A two-dimensional exciton with Rashba coupling in both bands

In effective atomic units, H = ½p² + 1.5(σ_xp_y − σ_yp_x) − 0.75(τ_xp_y − τ_yp_x) − 1/r describes the relative motion at zero total momentum, with Pauli matrices σ and τ for the two carriers and no exchange. Enclose E, the lowest level with J_z = L_z + (σ_z + τ_z)/2 = 1, in the 2D continuum.

Bounds, including intermediate ones, are rounded outwards (lower ones down, upper ones up), and each ε up to which W ≥ 0 is proved is rounded down. Gaps and percentages come from the printed numbers.

Without the attraction, H₀ has the lowest band ½p² − √((2.25p_y)² + (2.25p_x)²). Its minimum is at |p| = 2.25, where the energy is E₀ = −2.25²/2 = −81/32.

Absorbing the coupling into a matrix gauge field costs at most (5.0625 + 5.0625)/2, so the diamagnetic inequality gives E ≥ −2 − 5.0625 = −7.0625. Giving 0.235p² to the attraction puts its lowest level in this sector, n = 1/2, at −2/0.47. Then the band of H₀ − 0.235p² starts at −2.25²/1.06 ≥ −4.776. Together, E ≥ −9.032. From above, the trial function e^(−λr) with n, m, spin = 1/2, 0, ↑↑ has ⟨H⟩ = 0.5λ² − 2λ, and λ = 2 gives E ≤ −2.

To prove E ≥ ε, show that H − ε has no negative eigenvalue. For a share t of the kinetic energy, write H − ε = [t(p² + λ²)/2 − 1/r] + W. The bracket is diagonal in the Sturmians, which are Coulomb functions with the common exponent λ and ⟨1/r⟩ = 1. Its entries are tλn − 1, with n = radial nodes + |m| + ½, so only the first few are negative. If W ≥ 0, then W ≥ WP(PWP)⁻¹PW for any projector P (Aronszajn), and with P on a few Sturmians that leaves a finite matrix. For one function φ, with w = ⟨s, Wφ⟩ on each Sturmian s, the determinant changes sign, so that one negative eigenvalue is lifted, if ⟨φ, Wφ⟩ + Σw²/(tλn − 1) < 0. Sturmians left out of a table have w = 0.

Take t = 0.33, λ = 3.5 and ε = −5.89. Then the band of H₀ − 0.165p² starts at −2.25²/1.34 ≥ −3.77799. That is at least ε + tλ²/2 = −3.86875, so W ≥ 0. For the single Sturmian φ with n, m, spin = 1/2, 0, ↑↑,
  Wφ = [1.1725/r − 0.235 + 1.5(σ_xp_y − σ_yp_x) − 0.75(τ_xp_y − τ_yp_x)]φ.
The table has each operator's element between s and φ at λ = 1. By scaling, w is their sum with the weights −0.235/3.5 ≈ −0.067143, 1.5 and −0.75, plus 1.1725 for s = φ.
s (n, m, spin) | overlap | σ_xp_y − σ_yp_x | τ_xp_y − τ_yp_x | w | tλn − 1 | w²/(tλn − 1)
1/2, 0, ↑↑ | 1/2 | 0 | 0 | 1.139 | −0.4225 | −3.071
3/2, 0, ↑↑ | −1/2 | 0 | 0 | 0.03357 | 0.7325 | 0.0015
3/2, 1, ↑↓ | 0 | 0 | √2/2 | −0.5303 | 0.7325 | 0.3839
3/2, 1, ↓↑ | 0 | √2/2 | 0 | 1.061 | 0.7325 | 1.537
The last column and ⟨φ, Wφ⟩ = 1.139 add up to −0.0096 < 0. That lifts the bracket's only negative entry, so E ≥ −5.89.

A mixture φ = Σ c·s does better, at t = 0.3, λ = 3 and ε = −5.15. Then the band of H₀ − 0.15p² starts at −2.25²/1.4 = −405/112. That covers ε + tλ²/2 = −3.8. With ⟨X⟩ for ⟨s, Xφ⟩ at λ = 3,
  w = ⟨s, Wφ⟩ = 2.1·n·c + 0.65⟨1⟩ + 1.5⟨σ_xp_y − σ_yp_x⟩ − 0.75⟨τ_xp_y − τ_yp_x⟩.
s (n, m, spin) | c | ⟨1⟩ | ⟨σ_xp_y − σ_yp_x⟩ | ⟨τ_xp_y − τ_yp_x⟩ | w | tλn − 1 | w²/(tλn − 1)
1/2, 0, ↑↑ | 15 | 2.500 | −3.536 | 2.121 | 10.48 | −0.55 | −199.7
3/2, 0, ↑↑ | 0 | −2.167 | 0 | 0 | −1.409 | 0.35 | 5.672
3/2, 1, ↑↓ | 3 | 1.5000 | −3.4641 | 11.314 | −3.257 | 0.35 | 30.31
3/2, 1, ↓↑ | −5 | −2.5000 | 11.314 | −3.4641 | 2.194 | 0.35 | 13.75
5/2, 0, ↑↑ | −1 | −0.8333 | 3.536 | −2.121 | 1.103 | 1.25 | 0.97
5/2, 1, ↑↓ | 0 | −0.8660 | 0 | 0 | −0.5629 | 1.25 | 0.25
5/2, 1, ↓↑ | 0 | 1.4434 | 0 | 0 | 0.9382 | 1.25 | 0.70
5/2, 2, ↓↓ | −2 | −1.6667 | 5.1962 | −8.6603 | 2.706 | 1.25 | 5.858
7/2, 0, ↑↑ | 0 | 0.5000 | 0 | 0 | 0.3250 | 2.15 | 0.049
7/2, 1, ↑↓ | 0 | 0 | 1.414 | −1.732 | 3.420 | 2.15 | 5.440
7/2, 1, ↓↑ | 0 | 0 | −1.732 | 1.414 | −3.659 | 2.15 | 6.227
7/2, 2, ↓↓ | 0 | 0.7454 | 0 | 0 | 0.4845 | 2.15 | 0.11
Here Σ cw = 129.9 and the last column sums to −130.4. Their total is negative, so E ≥ −5.15.

Now P takes all Sturmians with n ≤ N. The upper bound is Rayleigh–Ritz's in the same shells, with its own λ, and both are checked in interval arithmetic.
N | functions | λ | t | lower | upper | gap/binding | seconds, given λ
1/2 | 1 | 3.5 | 0.33 | −5.88 | −2.0 | 1.6 | 0.008
3/2 | 4 | 3 | 0.316 | −5.14 | −4.07 | 0.45 | 0.009
5/2 | 8 | 3 | 0.3 | −4.971 | −4.823 | 0.062 | 0.008
9/2 | 16 | 3 | 0.295 | −4.9238 | −4.9170 | 0.0028 | 0.01
13/2 | 24 | 3 | 0.295 | −4.921622 | −4.92134 | 1.2e-4 | 0.01
19/2 | 36 | 3 | 0.295 | −4.9215317 | −4.9215293 | 1.0e-6 | 0.01
The binding energy obeys 2.3902793 ≤ E₀ − E ≤ 2.3902817, and relative gaps use its lower end. The earlier lower bounds fall short of the best upper one by 90% (diamagnetic inequality), 172% (shared kinetic energy), 41% (one-function projection) and 9.6% (mixture).

Perturbation theory from −2 adds −2.8125 (|m| = 1) at second order. Its total, −4.813, is above the best upper bound by 4.5% of the binding energy.

At N = 13/2 and λ = 3, a small t leaves more Sturmians with tλn < 1, and a large t makes W ≥ 0 fail sooner:
t | 1/(tλ) | W ≥ 0 is proved up to ε = | lower
0.03 | 11.1 | −2.745 | none found
0.07 | 4.76 | −3.037 | −4.9256
0.2 | 1.67 | −4.065 | −4.92195
0.295 | 1.13 | −4.918 | −4.921622
0.58 | 0.575 | −8.637 | −8.64

The best Ritz function's moments (uncertified), with the first trial's in brackets, are ⟨1/r⟩ ≈ 4.03 (4.00), ⟨r⟩ ≈ 0.478 (0.500), ⟨σ_xp_y − σ_yp_x⟩ ≈ −2.67 (0), ⟨τ_xp_y − τ_yp_x⟩ ≈ 2.42 (0), ⟨σ_z⟩ ≈ 0.336 (1.00) and ⟨σ·τ⟩ ≈ −0.465 (1.00). The weights of abs(m) = 0, 1 and 2 are 0.5278, 0.3722 and 0.1000.

Varying a factor on the coupling:
factor | E₀ | binding at least | at most
0.3 | −0.2278 | 2.0282 | 2.0283
0.7 | −1.240 | 2.1873 | 2.1874
1 | −81/32 | 2.3902 | 2.3903
1.4 | −4.96125 | 2.7082 | 2.7084

The sector's lowest level of H + g(σ_xp_y − σ_yp_x) is concave in g, and its slope is the mean ⟨σ_xp_y − σ_yp_x⟩. So the chords between lower bounds at ±g and E ≤ −4.9215293 enclose that mean.
g | lower at g | lower at −g | mean ≥ | ≤
0.4 | −6.0717845 | −3.9442625 | −2.88 | −2.44
0.04 | −5.0290058 | −4.8157769 | −2.687 | −2.643
0.005 | −4.9348724 | −4.9082182 | −2.6687 | −2.6622